Quantum bond vibrations in a C₁₆H₁₂ skeleton with one five-membered ring, one six-membered ring and one seven-membered ring

In a Su–Schrieffer–Heeger model without Coulomb terms, 16 π electrons in all, each of spin ½, move on 16 carbon atoms, bonded along 1–2–3–4–5–6–1, 3–11–10–9–8–7–4, 9–12–13–14–15–16–12. The one-electron matrix h has −t on each of the 18 bonds, and each t is the coordinate of its own untruncated oscillator, with the potential (t − 1)²/κ and the quantum ω. In units of an unstrained bond's hopping, κ = 0.6 and ω = 0.2. Enclose the ground energy E, counted from the free oscillators' zero-point energy.

Bounds are rounded outwards (lower ones down, upper ones up), and both terms of a bond's energy are rounded so as to lower it. The tables' gaps come from the printed numbers.

At t = 1, det(x + h) = (x² + x − 1)(x² − 2)(x³ + 2x² − x − 1)(x⁹ − 3x⁸ − 7x⁷ + 25x⁶ + 10x⁵ − 61x⁴ + 6x³ + 47x² − 10x − 6). The occupied Hückel levels are −2.357, −2.153, −1.668, −1.414, −1.229, −0.802, −0.618, −0.599, which before rounding give −21.681. A Lewis structure that doubles 1–6, 2–3, 4–5, 7–8, 9–12, 10–11, 13–14, 15–16, at t = 1.6, gives E ≤ −8·2.6 = −20.8.

At any geometry the electrons' energy is at least −tr|X|, with X = h − μ, and tr|X| ≤ tr(A + XA⁻¹X)/2 for every matrix A > 0. That is quadratic in the t's, so H lies above a set of softened harmonic oscillators. For μ = 0 and a diagonal A, each atom adds −A/2. A bond gains −ct², with c the mean of 1/A on its two atoms, and its ground energy is −c/(1 − κc) + (ω/2)(√(1 − κc) − 1).
A = 2.1, as in McClelland's bound, gives E ≥ −16·1.05 − 18(0.6667 + 0.0155) = −29.0796. Better, take A = 2 on the twelve atoms with two bonds and 2.4 on the four atoms with three bonds:
eight bonds of type 2–2: c = 1/2, 1 − κc = 7/10, energy −0.7143 − 0.0164
eight bonds of type 2–3: c = 11/24, 1 − κc = 29/40, energy −0.6322 − 0.0149
two bonds of type 3–3: c = 5/12, 1 − κc = 3/4, energy −0.5556 − 0.0134
So E ≥ −(12·2 + 4·2.4)/2 − 8·0.7307 − 8·0.6471 − 2·0.569 = −28.9604.

From above, relaxing the bonds to t = 1 + κp, with p the bond order, moves the levels to −3.17, −2.91, −2.30, −1.95, −1.64, −1.17, −0.91, −0.79, at an elastic cost of 4.014. From the unrounded levels, that determinant gives E ≤ −25.683, and mixing in states with one phonon and one electron–hole pair gives E ≤ −25.783 (30 ms). The unrounded levels' HOMO–LUMO gap goes from 0.880 to 1.180. The tables give upper minus lower bound relative to the upper bound's gain over Hückel, here 4.102. The choice A = |X|, with μ at the Fermi level, makes the inequality exact at one geometry. At the relaxed one its diagonal is 1.85, 1.80, 2.11, 2.11, 1.80, 1.85, 1.76, 1.79, 2.05, 1.79, 1.76, 2.04, 1.73, 1.77, 1.77, 1.73. The first two rows are worked above, and each later bound is a separate certificate with a full matrix A.
A | E ≥ | gap
a number | −29.0796 | 80%
by number of bonds | −28.9604 | 77%
|X| with every t ≈ 1.36 | −26.216 | 11%
|X| at the relaxed geometry | −26.144 | 8.8%
optimized (40 ms) | −26.125 | 8.3%

At the relaxed geometry the comparison potential touches the true one and is convex, so for classical nuclei that geometry is the global minimum (to 10⁻⁶ in energy). The optimized A leaves frequencies of 0.64 to 0.86 times ω. Against the determinant it loses 0.442, 3.0% of that in the potential's minimum and 97.0% in zero-point energy, while the phonon admixture gains 0.100. Uncertified:
bonds | Hückel p | relaxed t | mean t in the lower bound
1–2, 5–6 | 0.71 | 1.43 | 1.42
1–6 | 0.61 | 1.36 | 1.36
2–3, 4–5 | 0.57 | 1.34 | 1.34
3–4 | 0.51 | 1.32 | 1.31
3–11, 4–7 | 0.52 | 1.29 | 1.29
7–8, 10–11 | 0.72 | 1.45 | 1.44
8–9, 9–10 | 0.54 | 1.31 | 1.31
9–12 | 0.47 | 1.30 | 1.29
12–13, 12–16 | 0.56 | 1.32 | 1.32
13–14, 15–16 | 0.70 | 1.44 | 1.42
14–15 | 0.60 | 1.34 | 1.34

one change | range of relaxed t | E ≥, relaxed A | E ≥, optimized A | E ≤ | gap
ω = 0.03 | as above | −25.753 | −25.752 | −25.699 | 1.3%
ω = 0.3 | as above | −26.374 | −26.337 | −25.827 | 12%
ω = 0.5 | as above | −26.835 | −26.745 | −25.903 | 20%
ω = 1 | as above | −27.986 | −27.699 | −26.055 | 38%
κ = 0.1 | 1.05 to 1.07 | −22.435 | −22.434 | −22.368 | 9.6%
κ = 0.2 | 1.10 to 1.15 | −23.184 | −23.180 | −23.053 | 9.3%
κ = 0.3 | 1.14 to 1.22 | −23.928 | −23.922 | −23.737 | 9.0%
κ = 1.2 | 1.53 to 1.96 | unstable | −30.485 | −29.875 | 7.4%
κ = 1.5 | 1.58 to 2.26 | unstable | −32.661 | −31.938 | 7.0%